Weighted cluster bounds for the ionic Hubbard model on a chain with triangles, four-rings and four sites per cell at n = 1

Spin-½ electrons move on an infinite one-dimensional lattice with sites A, B, C and D in each cell. Each cell's bonds, with the far end's cell offset in brackets, are of five types:
  α: A–B, A–C
  β: A–D
  γ: B–C
  δ: A–B(1), C–A(1)
  ζ: B–C(1)
Coordination numbers are 5 for A, 4 for B and C, and 1 for D.

  H = −Σ_bonds t T_ij + Σ_sites [U d_i + ε n_i],

with T_ij = Σ_σ (c†_iσ c_jσ + h.c.), n_i = n_i↑ + n_i↓ and d_i = n_i↑ n_i↓. Here t = 1 and U = 8; ε = 0.5 on A; ε = −0.5 on B, C and D. There is n = 1 electron per site, and e is the ground-state energy per site. How well do clusters of 2 to 8 sites, and stars, bound e from below?

Bounds are rounded outwards (lower ones down, upper ones up), and levels are rounded down unless marked “about”. Unless stated otherwise, gaps and percentages come from the printed numbers.

Single bonds. Sharing each site's terms equally among its bonds writes H − μ Σ n_i, with μ = 3, as a sum of two-site operators h.
  α, 2 per cell (1 = A, 2 = B): h = −T_12 + 1.6 d_1 + 2 d_2 − 0.5 n_1 − 0.875 n_2. With N = 0 to 4 electrons the lowest levels are 0, −0.6875 − 0.0625√265 ≥ −1.7050, −2.6711, −1.2626 and 0.85.
  β, 1 per cell (1 = A, 2 = D): h = −T_12 + 1.6 d_1 + 8 d_2 − 0.5 n_1 − 3.5 n_2. The levels are 0, −2 − 0.5√13 ≥ −3.8028, −4.7250, −1.2 − 0.1√389 ≥ −3.1724 and 1.6.
  γ, 1 per cell (1 = B, 2 = C): h = −T_12 + 2(d_1 + d_2) − 0.875(n_1 + n_2). The levels are 0, −1.875, −0.75 − √5 ≥ −2.9861, −1.625 and 0.5.
  δ, 2 per cell (1 = A, 2 = B): the same h as α.
  ζ, 1 per cell (1 = B, 2 = C): the same h as γ.
A cell has ⟨Σ n_i⟩ = 4, so e ≥ [2 × (−2.6711) − 4.725 − 2.9861 + 2 × (−2.6711) − 2.9861 + 3 × 4]/4 = −2.3454.

Stars. Give each site its own terms, with μ = 4, and half of each of its bonds. Its neighbours then enter through a single orbital 2, with hopping ½√(Σt²).
  A: Σt² = 5 × 1², so h = −√1.25 T_12 + 8 d_1 − 3.5 n_1, with lowest levels 0, −1.75 − 0.25√69 ≥ −3.8267, −4.5084, −1.25 − 0.25√101 ≥ −3.7625 and 1 for N = 0 to 4.
  B and C: Σt² = 4 × 1², so h = −T_12 + 8 d_1 − 4.5 n_1, with lowest levels 0, −2.25 − 0.25√97 ≥ −4.7123, −5.3361, −2.75 − 0.25√65 ≥ −4.7656 and −1 for N = 0 to 4.
  D: Σt² = 1², so h = −0.5 T_12 + 8 d_1 − 4.5 n_1, with lowest levels 0, −2.25 − 0.25√85 ≥ −4.5549, −4.7393, −2.75 − 0.25√53 ≥ −4.5701 and −1 for N = 0 to 4.
So e ≥ [−4.5084 + 2 × (−5.3361) − 4.7393 + 4 × 4]/4 ≥ −0.9800.

Upper bounds come from trial states. Uncorrelated sites, filled at random so as to minimize just the on-site terms, have energy −0.25. A Hartree–Fock state (local spins up to 0.48, a net spin of 0.12 per site) gives e ≤ −0.5801. Matrix-product states of bond dimension 16, 40 and 100 give e ≤ −0.6376, −0.6699 and −0.6843. A gap is the distance from a lower bound to −0.6843, relative to the energy −0.25 + 0.6843 = 0.4343 gained over the uncorrelated sites.

Anderson's clusters. Averaging a ground state over the lattice's symmetries keeps its energy and gives equivalent terms equal means. The equivalent sites are B ~ C. So if a cluster operator h has the same total coefficient, for each type of term, as one cell of H − μ Σ n_i, then 4e − 4μ = ⟨h⟩, which is at least the lowest level λ of h over all sectors of particle number and Sᶻ. Each bound has its own best μ, and a cluster's means refer to a mixture of the lowest states of h with the right density. Several clusters (I, II, …) may share h, and then their λ add. In equal sharing, each of them counts once for every symmetric copy that it has per cell. The table gives the lower bound on e when each total is shared equally, and when the shares are optimized. Sites are named by position, so B1 is site B of cell 1.
row | sites | shape | bonds | largest sector | equal weights | optimized | gap | seconds
(a) | A0 B0 C0; A0 D0 B1; A0 B0 C1 | triangle; path; path | 2α 1γ; 1β 1δ; 1α 1ζ | 9 | −1.6231 | −1.4484 | 176% | 0.1
(b) | A0 B0 D0; B0 C0 C1; A0 D0 B1 | path; path; path | 1α 1β; 1γ 1ζ; 1β 1δ | 9 | −1.9308 | −1.8705 | 273% | 0.1
(c) | A0 B0 B1 C1; A0 B0 C0 D0 | 4-ring; triangle, one dangling site | 1α 1γ 1δ 1ζ; 2α 1β 1γ | 36 | −1.3251 | −1.2035 | 120% | 0.2
(d) | A0 B0 D0 B1 C1 | 4-ring, one dangling site | 1α 1β 1γ 1δ 1ζ | 100 | −1.1320 | −1.0989 | 95% | 0.1
(e) | A0 B0 C0 D0 A1 C1 | triangle, 4-ring, one dangling site | 3α 1β 1γ 1δ 1ζ | 400 | −1.2256 | −1.1580 | 109% | 0.3
(f) | A0 A1 B1 C1 D1 C2 | triangle, three dangling sites | 2α 1β 1γ 1δ 1ζ | 400 | −1.2214 | −0.9972 | 72% | 0.4
(g) | A0 B0 C0 D0 A1 B1 C1 | two triangles, three 4-rings, one dangling site | 4α 1β 2γ 2δ 1ζ | 1225 | −0.9899 | −0.9621 | 64% | 1
(h) | B0 C0 A1 B1 C1 D1 B2 | triangle, 4-ring, two dangling sites | 2α 1β 2γ 2δ 1ζ | 1225 | −0.9517 | −0.8870 | 47% | 1
(i) | A0 B0 C0 D0 A1 B1 C1 D1 | two triangles, three 4-rings, two dangling sites | 4α 2β 2γ 2δ 1ζ | 4900 | −0.9583 | −0.9564 | 63% | 7
With equal weights (e), (f) and (i) each lose to some smaller cluster. Optimized, (h) with 7 sites beats every equal-weight row. At equal size, optimized (f) beats (e) and (h) beats (g) despite having fewer bonds.

Number the sites as listed, from 1. Row (a) has bonds α 12 13, γ 23 in I, β 12, δ 13 in II and α 12, ζ 23 in III. Its optimized weights, at μ = 3.51, round to
  h on I = −1.47(T_12 + T_13)/2 − T_23 + 0.22 d_1 + 6.73(d_2 + d_3)/2 − 0.43 n_1 − 4.58(n_2 + n_3)/2.
  h on II = −T_12 − 2 T_13 + 7.84 d_1 + 2.89 d_3 + 8 d_2 − 2.61 n_1 − 0.24 n_3 − 4.01 n_2.
  h on III = −0.53 T_12 − T_23 − 0.06 d_1 + 4.74 d_2 + 1.64 d_3 + 0.03 n_1 − 2.37 n_2 − 0.83 n_3.
With 0, 1, 2, … electrons the lowest levels are about 0.00, −3.63, −6.367, −6.366, −6.26, −5.15, −3.07 on I; 0.00, −4.78, −8.25, −9.148, −6.17, −1.61, 5.01 on II; 0.00, −2.94, −4.318, −4.320, −4.320, −2.96, −0.02 on III. The proved minima give e ≥ [−6.3671 − 9.1483 − 4.3197 + 3.51 × 4]/4 ≥ −1.4488. A separate certificate, not shown, has less rounded coefficients, and its own minima over all particle numbers give −1.4484.

Row (d) has bonds α 12, β 13, γ 45, δ 14, ζ 25. Its optimized weights, at μ = 3.78, round to
  h = −2 T_12 − T_13 − T_45 − 2 T_14 − T_25 + 8 d_1 + 8.33 d_2 + 8.33 d_4 − 0.66 d_5 + 8 d_3 − 3.28 n_1 − 4.4 n_2 − 4.41 n_4 + 0.25 n_5 − 4.28 n_3.
The levels are about 0.00, −7.04, −12.82, −16.93, −19.41, −19.515, −19.516, −17.00, −13.41, −7.68, −0.24. The proved minimum gives e ≥ [−19.5160 + 3.78 × 4]/4 = −1.0990. A separate certificate with less rounded coefficients gives −1.0989.

Row (f) has bonds α 23 24, β 25, γ 34, δ 13, ζ 36. Its optimized weights, at μ = 3.54, round to
  h = −1.54 T_23 − 0.46 T_24 − T_25 − T_34 − 2 T_13 − T_36 + 3.79 d_1 + 4.21 d_2 + 15.91 d_3 + 0.04 d_4 + 0.05 d_6 + 8 d_5 − 1.39 n_1 − 1.65 n_2 − 7.99 n_3 − 0.1 n_4 + 0.01 n_6 − 4.04 n_5.
The levels are about 0.00, −9.08, −13.63, −16.65, −18.06, −18.148, −18.149, −18.134, −17.94, −15.61, −12.12, −7.41, 1.68. The proved minimum gives e ≥ [−18.1487 + 3.54 × 4]/4 ≥ −0.9972.

Row (h) has bonds α 34 35, β 36, γ 12 45, δ 23 37, ζ 15. In its certificate, at μ = 4.21, h is the sum over rows of the coefficient times the average of the operators.
operators | equal share | mean at equal shares (uncertified) | optimized coefficient, rounded
T_ij on α bonds, total −2:
  T_34 | 1/2 | 0.77 | −0.6
  T_35 | 1/2 | 0.41 | −1.4
T_ij on γ bonds, total −1:
  T_12 | 1/2 | 0.26 | −0.45
  T_45 | 1/2 | 0.24 | −0.55
T_ij on δ bonds, total −2:
  T_23 | 1/2 | 0.64 | −1.14
  T_37 | 1/2 | 0.80 | −0.86
d_i on B and C, total 16:
  d_1 | 1/5 | 0.11 | 2.35
  d_2 | 1/5 | 0.04 | 2.61
  d_4 | 1/5 | 0.04 | 0.56
  d_5 | 1/5 | 0.11 | 9.31
  d_7 | 1/5 | 0.04 | 1.17
n_i on B and C, total −9.42:
  n_1 | 1/5 | 1.02 | −1.4
  n_2 | 1/5 | 0.99 | −1.59
  n_4 | 1/5 | 0.98 | −0.51
  n_5 | 1/5 | 1.00 | −5.19
  n_7 | 1/5 | 1.00 | −0.73
The terms that leave no choice add −T_36 − T_15 + 8 d_3 + 8 d_6 − 3.71 n_3 − 4.71 n_6.
The levels are about 0.00, −6.58, −11.97, −15.87, −17.67, −19.15, −19.95, −20.390, −20.387, −19.94, −18.91, −17.41, −14.42, −9.82, −3.68. The proved minimum gives e ≥ [−20.3896 + 4.21 × 4]/4 = −0.8874. A separate certificate with less rounded coefficients gives −0.8870. Equal weights let ⟨T_34⟩ exceed ⟨T_35⟩ by 0.36, and the optimum brings both to about 0.51.

Reweighting (h) gains 0.0647, or 24% of its gap at equal weights. By the unrounded bounds of separate runs, reweighting only d_i gives 35% of that gain, only T_ij gives 18% and only n_i gives 3%. Reweighting all but d_i gives 19%, all but T_ij gives 50% and all but n_i gives 56%.

The gap 0.2027 of (h) splits among the terms of H by the difference of their uncertified means:
term | coefficient per site | mean in the bound | in the best trial state | part of the gap
T_ij on α bonds | −0.5 | 0.515 | 0.352 | 0.082
T_ij on β bonds | −0.25 | 0.472 | 0.786 | −0.079
T_ij on γ bonds | −0.25 | 0.324 | 0.375 | −0.013
T_ij on δ bonds | −0.5 | 0.866 | 0.340 | 0.263
T_ij on ζ bonds | −0.25 | 0.989 | 0.685 | 0.076
d_i on A | 2 | 0.091 | 0.048 | −0.086
d_i on B and C | 4 | 0.071 | 0.055 | −0.064
d_i on D | 2 | 0.021 | 0.032 | 0.022
Three smaller terms, not listed, make up 0.002.

Result: −0.8870 ≤ e ≤ −0.6843, a gap of 47%. The lower bound comes from the separate certificate for row (h). The best mean-field energy found, −0.5801, is too high by 0.1042 to 0.3069.